Local energies for the spin-1/2 XXZ model on a graph of five sites and seven bonds

The bonds ⟨ij⟩ are 1–2, 1–3, 1–4, 2–5, 3–4, 3–5, 4–5. H = Σ J [Δ SᵢᶻSⱼᶻ − SᵢˣSⱼˣ − SᵢʸSⱼʸ], in the sector whose total Sᶻ is N below its maximum. Enclose the lowest eigenvalue E₀ for
  (a) N = 2; J = 4; Δ = 1
  (b) N = 2; J = 8 on 3–4 and 4 elsewhere; Δ = 1
  (c) N = 2; J = 4; Δ = 1/2

Bounds are rounded outwards (lower ones down, upper ones up). Percentages come from the rounded numbers as printed.

(a) No off-diagonal element is positive, so by Perron–Frobenius some ground state is nonnegative and has every symmetry. Up to the site permutations (1 5) and (3 4), the amplitudes (with their weights) are ψ₁ on ↓↓↑↑↑ (2), ψ₂ on ↓↑↓↑↑ (4), ψ₃ on ↓↑↑↑↓ (1), ψ₄ on ↑↓↓↑↑ (2), ψ₅ on ↑↑↓↓↑ (1). The weight w counts the configurations that share an amplitude. H is symmetric for the squared norm Σ wψ², and ⟨H⟩ = Σ wψ(Hψ)/Σ wψ². On the amplitudes, H acts as
  (Hψ)₁ = ψ₁ − 2ψ₃ − 4ψ₄
  (Hψ)₂ = −3ψ₂ − 2ψ₃ − 2ψ₄ − 2ψ₅
  (Hψ)₃ = −4ψ₁ − 8ψ₂ − 5ψ₃
  (Hψ)₄ = −4ψ₁ − 4ψ₂ − 5ψ₄
  (Hψ)₅ = −8ψ₂ − ψ₅
The row sums are −5, −9, −17, −13, −9, so E₀ ≥ −17 (Gershgorin).

For any positive ψ, the lowest level is a weighted average of the entry-by-entry ratios Hψ/ψ, as the overlap of ψ with that nonnegative ground state shows. So the least ratio is a lower bound (Barta), while ⟨H⟩ is an upper bound. ψ = (2, 3, 5, 3, 3) gives Hψ = (−20, −31, −57, −35, −27), with ratios of about −10, −10.33, −11.4, −11.67, −9. The least gives E₀ ≥ −35/3 ≥ −11.6667, and ⟨H⟩ = (−80 − 372 − 285 − 210 − 81)/(8 + 36 + 25 + 18 + 9) = −257/24 ≤ −10.7083.

ψ = (4, 5, 10, 6, 4) gives Hψ = (−40, −55, −106, −66, −44), with ratios −10, −11, −10.6, −11, −11. The least gives E₀ ≥ −11, and ⟨H⟩ = (−320 − 1100 − 1060 − 792 − 176)/(32 + 100 + 100 + 72 + 16) = −10.775.

ψ = (29, 40, 75, 48, 33) gives Hψ = (−313, −432, −811, −516, −353), with ratios of about −10.79, −10.8, −10.81, −10.75, −10.70. The least gives E₀ ≥ −811/75 ≥ −10.8134, and ⟨H⟩ = (−18154 − 69120 − 60825 − 49536 − 11649)/(1682 + 6400 + 5625 + 4608 + 1089) ≤ −10.7856.

Hence −10.8134 ≤ E₀ ≤ −10.7856, a gap of 0.48% of the trial energy's depth below the best unsymmetrized configuration (at −5). Numerically (uncertified) E₀ ≈ −10.7857, so the lower bound has over 99% of the slack.

(b) Now
  (Hψ)₁ = 2ψ₁ − 2ψ₃ − 4ψ₄
  (Hψ)₂ = −6ψ₂ − 2ψ₃ − 2ψ₄ − 2ψ₅
  (Hψ)₃ = −4ψ₁ − 8ψ₂ − 4ψ₃
  (Hψ)₄ = −4ψ₁ − 4ψ₂ − 8ψ₄
  (Hψ)₅ = −8ψ₂
The row sums are −4, −12, −16, −16, −8, so E₀ ≥ −16.

ψ = (2, 3, 4, 4, 2) gives Hψ = (−20, −38, −48, −52, −24), with ratios of about −10, −12.67, −12, −13, −12. The least gives E₀ ≥ −13, and ⟨H⟩ = (−80 − 456 − 192 − 416 − 48)/(8 + 36 + 16 + 32 + 4) = −149/12 ≤ −12.4166.

ψ = (8, 14, 17, 20, 9) gives Hψ = (−98, −176, −212, −248, −112), with ratios of about −12.25, −12.57, −12.47, −12.4, −12.44. The least gives E₀ ≥ −88/7 ≥ −12.5715, and ⟨H⟩ = (−1568 − 9856 − 3604 − 9920 − 1008)/(128 + 784 + 289 + 800 + 81) = −4326/347 ≤ −12.4668.

ψ = (27, 49, 59, 68, 32) gives Hψ = (−336, −612, −736, −848, −392), with ratios of about −12.44, −12.49, −12.47, −12.47, −12.25. The least gives E₀ ≥ −612/49 ≥ −12.4898, and ⟨H⟩ = (−18144 − 119952 − 43424 − 115328 − 12544)/(1458 + 9604 + 3481 + 9248 + 1024) ≤ −12.4679.

Hence −12.4898 ≤ E₀ ≤ −12.4679, a gap of 0.26% of the trial energy's depth below the best unsymmetrized configuration (at −4). Numerically E₀ ≈ −12.4681, so the lower bound has over 99% of the slack.

(c) Now
  (Hψ)₁ = (1/2)ψ₁ − 2ψ₃ − 4ψ₄
  (Hψ)₂ = −(5/2)ψ₂ − 2ψ₃ − 2ψ₄ − 2ψ₅
  (Hψ)₃ = −4ψ₁ − 8ψ₂ − (5/2)ψ₃
  (Hψ)₄ = −4ψ₁ − 4ψ₂ − (7/2)ψ₄
  (Hψ)₅ = −8ψ₂ − (1/2)ψ₅
The row sums are −11/2, −17/2, −29/2, −23/2, −17/2, so E₀ ≥ −29/2.

ψ = (3, 4, 6, 5, 4) gives Hψ = (−61/2, −40, −59, −91/2, −34), with ratios of about −10.17, −10, −9.83, −9.1, −8.5. The least gives E₀ ≥ −61/6 ≥ −10.1667, and ⟨H⟩ = (−183 − 640 − 354 − 455 − 136)/(18 + 64 + 36 + 50 + 16) = −221/23 ≤ −9.6086.

ψ = (10, 13, 20, 15, 12) gives Hψ = (−95, −253/2, −194, −289/2, −110), with ratios of about −9.5, −9.73, −9.7, −9.63, −9.17. The least gives E₀ ≥ −253/26 ≥ −9.7308, and ⟨H⟩ = (−1900 − 6578 − 3880 − 4335 − 1320)/(200 + 676 + 400 + 450 + 144) ≤ −9.6326.

ψ = (43, 57, 88, 65, 50) gives Hψ = (−829/2, −1097/2, −848, −1255/2, −481), with ratios of about −9.64, −9.62, −9.64, −9.65, −9.62. The least gives E₀ ≥ −251/26 ≥ −9.6539, and ⟨H⟩ = (−35647 − 125058 − 74624 − 81575 − 24050)/(3698 + 12996 + 7744 + 8450 + 2500) ≤ −9.6347.

Hence −9.6539 ≤ E₀ ≤ −9.6347, a gap of 0.27% of the trial energy's depth below the best unsymmetrized configuration (at −5/2). Numerically E₀ ≈ −9.6348, so the lower bound has over 99% of the slack.